Extended Bose–Hubbard model on the ruby lattice at fixed chemical potential: moment bootstrap

Each site of the infinite ruby lattice (the 3.4.6.4 tiling) holds any number of bosons, n = b†b. A site has 2 hexagon bonds and 2 triangle bonds.
H = −Σ_hexagon (b_i†b_j + h.c.) − ¼ Σ_triangle (b_i†b_j + h.c.) + (3/2) Σ_hexagon n_i n_j + (3/8) Σ_triangle n_i n_j + 6 Σ n_i(n_i − 1) − 8 Σ n_i.
Bound e, the lowest energy per site over all particle numbers.

Bounds and proved ranges are rounded outwards (lower ends down, upper ends up). Gaps come from the rounded bounds.

For a first lower bound, dropping (b_i − b_j)†(b_i − b_j) ≥ 0 and n_i n_j ≥ 0 from every bond leaves 6n(n − 1) − (21/2)n on each site. For n = 0, 1, 2, … this convex function starts 0, −21/2, −9, 9/2, so e ≥ −21/2.

Trial states give the upper bounds −6.193 from a mean-field product with ⟨n⟩ = 0.99 and |⟨b⟩| = 0.52; −6.381 from a product of clusters of 4 sites. A pair gas starts from n = 1 everywhere, with energy −6.125. Exciting a bond to the normalized first-order correction to its two sites costs Δ = 21/2 and 93/8, with matrix element τ = 2 and 1/2 on hexagon and triangle bonds. Let ψ be the square root of a distribution that excites disjoint bonds with weight y² each, y = 0.17 and 0.038. As ψ ≥ 0 and no off-diagonal element of H is positive, other hops can be dropped, and a bond that is excited with probability w adds at most w(Δ − 2τ/y). The monomer–dimer recursion gives w ≥ 0.02648 and 0.001289. With 1 and 1 bonds per site that adds at most −0.363, so e ≤ −6.488.

The bootstrap works with the moments of a large periodic lattice's ground state, which stays a ground state when averaged over the space group, complex conjugation and the global phase. Let 1 be a neighbour of site 0 across a hexagon bond and 2 be a neighbour across a triangle bond, and average over the choices. Then
e = −8⟨n⟩ + 6⟨b†²b²⟩ − 2⟨b₀†b₁⟩ − ½⟨b₀†b₂⟩ + (3/2)⟨n₀n₁⟩ + (3/8)⟨n₀n₂⟩.
Minimizing this under constraints that the ground state obeys gives a lower bound. For any operators O, the matrix ⟨O†O′⟩ is positive (positivity), and ⟨[H, O]⟩ = 0 (stationarity). As no O can lower the energy, the matrix G(O, O′) = ½⟨O†[H, O′] + O′†[H, O]⟩ is positive too (stability). For example,
G(b, b) = 8⟨n⟩ − 12⟨b†²b²⟩ + 2⟨b₀†b₁⟩ + ½⟨b₀†b₂⟩ − 3⟨n₀n₁⟩ − ¾⟨n₀n₂⟩
G(b†, b†) = −8 + (79/4)⟨n⟩ + 12⟨b†²b²⟩ − 2⟨b₀†b₁⟩ − ½⟨b₀†b₂⟩ + 3⟨n₀n₁⟩ + ¾⟨n₀n₂⟩
G(n, n) = 2⟨b₀†b₁⟩ + ½⟨b₀†b₂⟩
G(b², b²) = 4⟨b†²b²⟩ − 24⟨b†³b³⟩ + 4⟨b₀†²b₀b₁⟩ + ⟨b₀†²b₀b₂⟩ − 6⟨b₀†²b₁†b₀²b₁⟩ − (3/2)⟨b₀†²b₂†b₀²b₂⟩
G(b†b², b†b²) = −4⟨b†²b²⟩ − 28⟨b†³b³⟩ − 12⟨b†⁴b⁴⟩ + 4⟨b₀†²b₀b₁⟩ + ⟨b₀†²b₀b₂⟩ − 3⟨b₀†²b₁†b₀²b₁⟩ − ¾⟨b₀†²b₂†b₀²b₂⟩ + 2⟨b₀†³b₀²b₁⟩ + ½⟨b₀†³b₀²b₂⟩ − 3⟨b₀†³b₁†b₀³b₁⟩ − ¾⟨b₀†³b₂†b₀³b₂⟩
G(b†², b†²) = −8 + 143⟨n⟩ + 140⟨b†²b²⟩ + 24⟨b†³b³⟩ − 8⟨b₀†b₁⟩ − 2⟨b₀†b₂⟩ + 24⟨n₀n₁⟩ + 6⟨n₀n₂⟩ − 4⟨b₀†²b₀b₁⟩ − ⟨b₀†²b₀b₂⟩ + 6⟨b₀†²b₁†b₀²b₁⟩ + (3/2)⟨b₀†²b₂†b₀²b₂⟩
G(b, b†b²) = −4⟨b†²b²⟩ − 12⟨b†³b³⟩ + 2⟨b₀†²b₀b₁⟩ + ½⟨b₀†²b₀b₂⟩ − 3⟨b₀†²b₁†b₀²b₁⟩ − ¾⟨b₀†²b₂†b₀²b₂⟩

The first rung is positivity for the operators 1, b₀², b₀³, and b, b† and n on site 0 and its 4 neighbours. Later rungs add stationarity and stability, which grow with the moments in use, and these groups of operators with their adjoints (not counting any that the first rung has):
hops (8 operators): b_i†b_j, n_j on bonds at site 0
far (40 operators): b within three steps
two-step (28 operators): b_i†b_k for two-step paths that contain site 0, other than the hops
cubics (42 operators): b_i, n_i b_i, n_i b_j, b_i†b_j² on the hops' bonds
pairs (17 operators): b_i², b_i b_j there
quartics (25 operators): b_i†²b_i², b_i†²b_i b_j, n_i n_j there
integers: ⟨O†(n₀ − m)(n₀ − m − 1)O′⟩ is positive, for m = 0…3 and O of degree 2 or less
Each dual certificate is checked in interval arithmetic. Its residual is controlled by a priori bounds ⟨b†ᵏbᵏ⟩ ≤ 1.9, 1.7, 0.78, 0.37, … for k = 1, 2, …, which follow from G(bᵏ, bᵏ) ≥ 0.

Each row keeps the earlier constraints. Where there was a choice, the first column shows the gap that each candidate would leave, and the best was taken. Gaps to −6.488 are relative to the size of the best trial state's retained hopping energy, which is 0.657.
gap if added | added | moments | largest matrix | e ≥ | gap | seconds (other candidates excluded)
– | first rung | 13 | 6 | −8.643 | 328% | 0.03
– | stationarity and stability | 44 | 6 | −8.643 | 328% | 0.03
hops 63%, far 328%, two-step 198%, cubics 81%, pairs 328%, quartics 325%, integers 306% | hops | 177 | 14 | −6.903 | 63% | 0.09
far 63%, two-step 44%, cubics 45%, pairs 54%, quartics 41%, integers 63% | quartics | 392 | 39 | −6.760 | 41% | 0.4
far 41%, two-step 32%, cubics 36%, pairs 39%, integers 36% | two-step | 594 | 67 | −6.701 | 32% | 0.7
far 32%, cubics 25%, pairs 26%, integers 25% | integers | 637 | 67 | −6.652 | 25% | 1
far 25%, cubics 23%, pairs 24% | cubics | 1285 | 67 | −6.639 | 23% | 4
far 16%, pairs 23% | far | 2703 | 67 | −6.590 | 16% | 26
– | pairs | 2704 | 67 | −6.590 | 16% | 23
The last rung has 194 stationarity equations. Its gap is 45% without stability, 24% without cubics, 24% without hops, 23% without far, 21% without quartics, 20% without two-step and still 16% without any one of integers, stationarity or pairs.

Some optimal moments of the first and last rungs follow. They are uncertified, and quantities at an optimum use their unrounded values. Extremizing a moment on the last rung, with the energy held below the best trial state's, proves a range for it. A dash marks a first-rung moment that isn't in e, or a range that wasn't calculated.
moment | first rung | last rung | proved range
⟨n⟩ | 1.05 | 0.99 | 0.92 to 1.06
⟨b†²b²⟩ | 0.05 | 0.11 | 0.05 to 0.22
⟨b₀†b₁⟩ | 1.05 | 0.47 | 0.29 to 0.61
⟨b₀†b₂⟩ | 1.048 | 0.268 | –
⟨n₀n₁⟩ | 1.098 | 0.939 | –
⟨b†³b³⟩ | – | 0.003 | –
At the last optimum, G(b, b†b²)² ≤ G(b, b) G(b†b², b†b²) reads 0.161² ≤ 4.17 × 0.370. The bounds leave open whether the density is exactly 1. In all, −6.590 ≤ e ≤ −6.488. Fitted to the last rung's moments, the operator A ≈ b₀ + 5.39n₀b₀ − 1.23 Σ_hexagon b_j − 0.31 Σ_triangle b_j + 0.093n₀ Σ_hexagon b_j + 0.026n₀ Σ_triangle b_j − 0.46 Σ_hexagon n_j b_j − 0.12 Σ_triangle n_j b_j has ⟨A†A⟩ = 0.045 before rounding, against 0.99 for its first term alone, so its square is a nearly tight constraint.

With stationarity, stability, hops, quartics and two-step added, at other chemical potentials:
coefficient of Σ n | e ≥ | trial state's e | ⟨n⟩
−2 | −1.73 | −1.44 | 0.38 to 0.80
−5 | −3.95 | −3.56 | 0.60 to 1.01
−11 | −9.77 | −9.48 | 0.92 to 1.29
−14 | −13.42 | −13.02 | 1.09 to 1.54